8 repelling beads joined by 7 springs into a comb with 4 teeth

Classical beads a to h move in three dimensions. Each of the springs ab, bc, cd, ch, de, dg, ef has the energy r²/2, and each of the 28 pairs of beads adds 1/r, r being their distance. Springs can cross. Enclose the lowest energy E₀.

Bounds are rounded outwards (lower ones down, upper ones up), the best c down, and energies in other dimensions up. Gaps come from the printed bounds.

For any w > 0, 1/r ≥ m(w) − wr²/2 with m = (3/2)w^(1/3), and equality at w = 1/r³. Giving each pair a weight w leaves Σ m(w) plus a quadratic form in the positions, with the matrix Ω = L − L(w), where L is the springs' graph Laplacian and L(w) that of the weights. So Ω ⪰ 0 proves E₀ ≥ Σ m(w).

Equal weights. The degrees are 1, 2, 3, 3, 2, 1, 1, 1, and det(λ − L) = λ(λ − 2)(λ² − 4λ + 2)(λ⁴ − 8λ³ + 18λ² − 12λ + 2). Its lowest nonzero root, 0.2509, must cover the eigenvalue 8w of L(w), so w = 0.03136 (rounded down) and E₀ ≥ 13.24.

Paths. There are 7, 8, 8, 4, 1 pairs at graph distances D = 1, 2, 3, 4, 5. Try w = c/D³. By Cauchy–Schwarz a pair's r² is at most D times the sum of r² along a shortest path, so it loads each spring there by c/D², shared equally among such paths. The loads, divided by c, are
cd: 1 + 4/4 + 6/9 + 4/16 + 1/25 = 2.9567
bc de: 1 + 3/4 + 4/9 + 3/16 + 1/25 = 2.4219
ch dg: 1 + 2/4 + 3/9 + 1/16 = 1.8958
ab ef: 1 + 1/4 + 2/9 + 2/16 + 1/25 = 1.6372
Loads up to 1 keep Ω ⪰ 0, so c ≈ 0.3382. The unrounded c gives m ≈ 1.0451, 0.5225, 0.3484, 0.2613, 0.2090 and E₀ ≥ 15.53. Testing Ω directly allows c = 0.4474, for 17.05.

Free weights. E is convex in the Gram matrix of the beads, so its minimum in 7 dimensions is easy to find, and its unrounded distances give the best w, here rounded down.
pairs | D | r | w | m
ab ef | 1 | 1.162 | 0.637 | 1.29064
bc de | 1 | 1.404 | 0.361 | 1.06806
cd | 1 | 1.568 | 0.259 | 0.95615
ch dg | 1 | 1.217 | 0.555 | 1.23269
ac df | 2 | 2.565 | 0.0592 | 0.58461
bd ce | 2 | 2.796 | 0.0457 | 0.53629
bh eg | 2 | 2.037 | 0.118 | 0.73573
cg dh | 2 | 2.392 | 0.073 | 0.62690
ad cf | 3 | 3.915 | 0.0166 | 0.38264
ah fg | 3 | 3.035 | 0.0357 | 0.49391
be | 3 | 3.971 | 0.0159 | 0.37719
bg eh | 3 | 3.471 | 0.0239 | 0.43207
gh | 3 | 3.146 | 0.0321 | 0.47672
ae bf | 4 | 5.050 | 0.00776 | 0.29697
ag fh | 4 | 4.516 | 0.0108 | 0.33156
af | 5 | 6.092 | 0.00442 | 0.24617
Ω has the diagonal 0.229, 0.791, 1.631, 1.631, 0.791, 0.229, 0.152, 0.152, and exact elimination finds only the positive pivots 0.229, 0.214, 0.228, 0.221, 0.128, 0.0006, 0.0004. So E₀ ≥ 18.0803. Weights of 14 digits (<0.01 s) give 18.089552, and with the best of 150 descents in 3D,
18.089552 ≤ E₀ ≤ 18.089553.

Relative to the upper bound, the gap is 27% with equal weights, 14% with paths, 5.7% with the best c and under 0.0001% with free weights. The relaxed optimum spans 3 dimensions (numerically), with Σx² = 29.5, 3.42, 3.08 along its principal axes. The best energies found in 1D (19.7097) and in 2D (18.1044) obey the same bound.